Closed-walk bounds for the Γ-matrix Kitaev model on a bond-depleted simple cubic lattice, K = (3, 2, 3, 1)

Spins 3/2, each with five anticommuting Hermitian matrices Γ that square to 1, sit on an infinite simple cubic lattice with 2/9 of its bonds removed. Its 3D cell has six sites (A1 to A4, B1, B2), and A2(−1,0,0) is A2 shifted by (−1,0,0) cells. Each cell's 14 bonds form four symmetry classes:
class 1, K₁ = 3: A1–A2, A1–A2(−1,0,0), A3–A4, A3–A4(−1,0,0) (making chains)
class 2, K₂ = 2: A1–B2(−1,−1,0), A2–B1(−1,0,1), A3–B1, A4–B2(0,0,1) (making three-site paths)
class 3, K₃ = 3: B1–B2, B1–B2(0,−1,0) (making chains)
class 4, K₄ = 1: A1–A3, A1–A3(0,−1,0), A2–A4, A2–A4(0,−1,0) (making chains)
A site uses a different Γ for each of its bonds in H = Σ K ΓᵢΓⱼ. Bound the ground-state energy per site, e, without assuming a flux sector.

Bounds are rounded outwards (lower ones down, upper ones up), and any percentage after “over” down. Gaps come from the printed bounds.

Kitaev's mapping turns H into free Majorana fermions with conserved bond signs uᵢⱼ = −uⱼᵢ = ±1. For the best signs, e = −⟨|ε|⟩/2, averaged over the eigenvalues ε of Mᵢⱼ = iKuᵢⱼ. Row sums show |ε| ≤ 10. The moments μₙ = ⟨εⁿ⟩ count closed walks, and odd loops cancel against their reverses. Let w₁, w₂, w₃, w₄, w₅, w₆ be the mean product of iu around these loops, from −1 (π flux) to 1:
w₁: A1–A2–A4–A3, four squares a cell
w₂: A1–A2–A1(1,0,0)–B2(0,−1,0)–B1–A3, eight hexagons a cell
w₃: A1–A2–B1(−1,0,1)–B2(−1,0,1)–A4(−1,0,0)–A3, four hexagons a cell
w₄: A1–A2–A4–A3–A4(−1,0,0)–A2(−1,0,0), four hexagons a cell
w₅: A1–A3–B1–B2(0,−1,0)–B1(0,−1,0)–A3(0,−1,0), four hexagons a cell
w₆: A1–A3–A4–A2–A4(0,−1,0)–A3(0,−1,0), four hexagons a cell
With ΣK² = 24 at A1 and 26 at B1,
  μ₂ = 74/3
  μ₄ = 1034 + 48w₁
  μ₆ = 153188/3 + 5472w₁ + 1728w₂ + 864w₃ + 648w₄ + 288w₅ + 72w₆
  μ₈ = 8227310/3 + 474432w₁ + 258048w₂ + 129024w₃ + 92448w₄ + 46848w₅ + 12576w₆ + (299488/3)v
where −1 ≤ v ≤ 1 averages the 126 further loops a cell that 8 steps can trace.

Cauchy–Schwarz gives e ≥ −√μ₂/2 ≥ −2.4833. An even polynomial that touches t = |ε| from above at 4 and 7 uses more:
  116816 + 13605t² − 158t⁴ + t⁶ − 74536t = (t − 4)²(t − 7)²(149 + 22t + t²) ≥ 0.
Averaging gives 74536⟨|ε|⟩ ≤ 1020290/3 − 2112w₁ + 1728w₂ + 864w₃ + 648w₄ + 288w₅ + 72w₆, which is at most 1037426/3, at w₁ = −1, w₂ = 1, w₃ = 1, w₄ = 1, w₅ = 1 and w₆ = 1. So e ≥ −518713/223608 > −2.3198.

For a trial sector, take u = 1 along each bond as listed, but −1 on A3–A4(−1,0,0), A2–A4, A2–A4(0,−1,0), A1(0,0,1)–A2(0,0,1) and A1(0,0,1)–B2(−1,−1,1), repeated by (2,0,0), (1,−1,−1) and (0,1,0). Then w₁ = −1, w₂ = 1, w₃ = −1, w₄ = 1, w₅ = 1 and w₆ = 1, and this sector has μ₄ = 986 and μ₆ = 142388/3. Hölder's inequality gives e ≤ −√(μ₂³/μ₄)/2 ≤ −1.9507, and polynomials under |ε| of degree 8 and 32 give −2.1684 and −2.2615. An uncertified band sum is −2.2637.

Any even polynomial above |ε| on [0, 10] bounds e from below once every loop is given its worst flux. A linear program picks one of each degree, and Sturm's theorem checks it. The last two columns describe the uncertified optimum, and like the gap they use the loop relations.
degree | loop types | e ≥ | with loop relations | relative gap to −2.2615 | touches at t | w₁, w₂, w₃, w₄
2 | 0 | −2.4833 | −2.4833 | 9.8% | 5.0 | –
4 | 1 | −2.3904 | −2.3904 | 5.7% | 4.4, 10.0 | −1
6 | 6 | −2.3143 | −2.2991 | 1.7% | 3.2, 7.1 | −1, 1, −1, 1
8 | 28 | −2.3072 | −2.2908 | 1.3% | 3.0, 6.9, 10.0 | −1, 1, −1, 1
10 | 157 | −2.3034 | −2.2750 | 0.60% | 2.5, 5.4, 7.6 | −0.99, 1, −0.99, 1
Loops of types 1 and 2 merge into one of type 3, whose sign is their product. That relation requires −w₁ + w₂ + w₃ ≤ 1. Without the relations, the optimum at degree 6 has w₁ = −1, w₂ = 1 and w₃ = 1, which makes the left side 3.

The best lower bound is the table's entry for degree 10 with loop relations, from a separate polynomial that isn't printed. So −2.2750 ≤ e ≤ −2.2615. At degree 10 with the loop relations, w₁ ≥ −0.24 would force e ≥ −2.2614, so over 62% of those squares have π flux; and w₂ ≤ −0.05 would force e ≥ −2.2613, so over 47% of those hexagons have zero flux; and w₃ ≥ 0.11 would force e ≥ −2.2613, so over 44% of those hexagons have π flux. The 0.0135 between the bounds is too wide for this energy argument to fix the sign of w₂ or w₃. Only w₁, w₂ and w₃ were tested in this way.